Casimir bounds for Mn₄ as a triangle with a dangling site

Sites 1, 3, 4 are Mn³⁺ (s = 2); site 2 is Mn⁴⁺ (s = 3/2). H = Σ J Sᵢ·Sⱼ over 4 bonds (model values, cm⁻¹):
J = 10 on 3–4
J = −10 on 1–2, 2–3
J = 4 on 1–3
Bound E₀, the lowest of its 500 energies, by splitting H into solvable pieces.

Bounds are rounded outwards (lower ones down, upper ones up). Gaps, the slack and its shares come from the printed numbers.

If H is a sum of pieces, E₀ is at least the sum of their lowest eigenvalues. S(A) sums the spins on the sites A, so S(A)² = Σ s(s+1) + 2Σ Sᵢ·Sⱼ. Two such spins of sizes a and b, coupled to c (written a ⊗ b → c), have S(A)·S(B) = [c(c+1) − a(a+1) − b(b+1)]/2.

Minimizing each bond, E₀ ≥ −2×10×(3/2)×2 − 4×2×(2 + 1) − 10×2×(2 + 1) = −144. That would need S₃·S(1,4) = −2×6 = −12, below its minimum −10.

A star is a site with some of its neighbours. A linear program shares the couplings among stars:
  4 S₃·S(1,4) ≥ −4×2×(4 + 1) = −40
  −10 S₁·S₂ ≥ −10×2×(3/2) = −30
  −10 S₂·S₃ ≥ −10×(3/2)×2 = −30
  6 S₃·S₄ ≥ −6×2×(2 + 1) = −36
Pairs in several pieces get their full J: 6 + 4 = 10 on 3–4. So E₀ ≥ −40 − 30 − 30 − 36 = −136. Triangles such as S(1,2,3)² gain nothing.

S(A)², S(B)² and S(A)·S(B) commute, so mixed pieces are solvable too, bonded or not:
  −10 S₂·S(1,3) + 2 S(1,3)² is least at 3/2 ⊗ 3 → 9/2: −10×4.5 + 2×12 = −21
  10 S₃·S₄ ≥ −10×2×(2 + 1) = −60
Subtract the squares' s(s+1) terms, 4×6 = 24. So E₀ ≥ −21 − 60 − 24 = −105.

Any state's mean energy bounds E₀ from above. A collinear state with 4 down frustrates 1–3 and gives −40 − 2×30 + 16 = −84. In a coupled state Sᵢ acts as gᵢS(A) (projection theorem), with g = 1 at first. Joining A to B adds the energy K times the product S(A)·S(B), where K = Σ J gᵢgⱼ over the bonds between them:
  Align S(2,3) to 7/2: g = 3/7 for s = 3/2 and 4/7 for s = 2, inner bonds −10×3 = −30.
  S(2,3) with S₄, 7/2 ⊗ 2 → 3/2: product (3.75 − 15.75 − 6)/2 = −9, K = 10×(4/7) = 40/7, energy −360/7; g scales by (15.75 − 9)/3.75 = 9/5 and −4/5.
  S₁ with S(2,3,4), 2 ⊗ 3/2 → 7/2: product (15.75 − 6 − 3.75)/2 = 3, K = −10×(27/35) + 4×(36/35) = −3.6, energy −10.8.
So E₀ ≤ −30 − 360/7 − 10.8 = −3228/35, with S = 7/2.

method | certified E₀ | relative gap to −100.74
4 bonds | ≥ −144.00 | 43%
+ 6 stars | ≥ −136.00 | 35%
+ 1 triangle | ≥ −136.00 | 35%
2 pieces as above | ≥ −105.00 | 4.2%
SDP, ⟨O†O⟩ ≥ 0 for O linear in the spins (6 moments, <0.1 s) | ≥ −130.88 | 30%
SDP, O quadratic (27 moments, <0.1 s) | ≥ −101.83 | 1.1%
collinear | ≤ −84.00 | 17%
coupled | ≤ −92.22 | 8.5%
diagonalization (blocks ≤ 15, <0.1 s) | −100.75 to −100.74 | 0

Uncertified ⟨Sᵢ·Sⱼ⟩ in the ground state (coupled state in brackets): 2.70 (2.31) on 1–2, 1.64 (3.09) on 1–3, 2.28 (3.00) on 2–3, −5.75 (−5.14) on 3–4. The last split's slack, −100.74 + 105 = 4.26, divides among its pieces by how far their means in that state (from unrounded correlations) exceed their minima:
piece | mean | minimum | share
10 S₃·S₄ | −57.5 | −60 | 59%
−10 S₂·S(1,3) + 2 S(1,3)² | −19.24 | −21 | 41%

Diagonalization finds S = 7/2 for the ground state. It puts other total spins, led by 5/2, above −94.15, so at least 6.59 cm⁻¹ higher.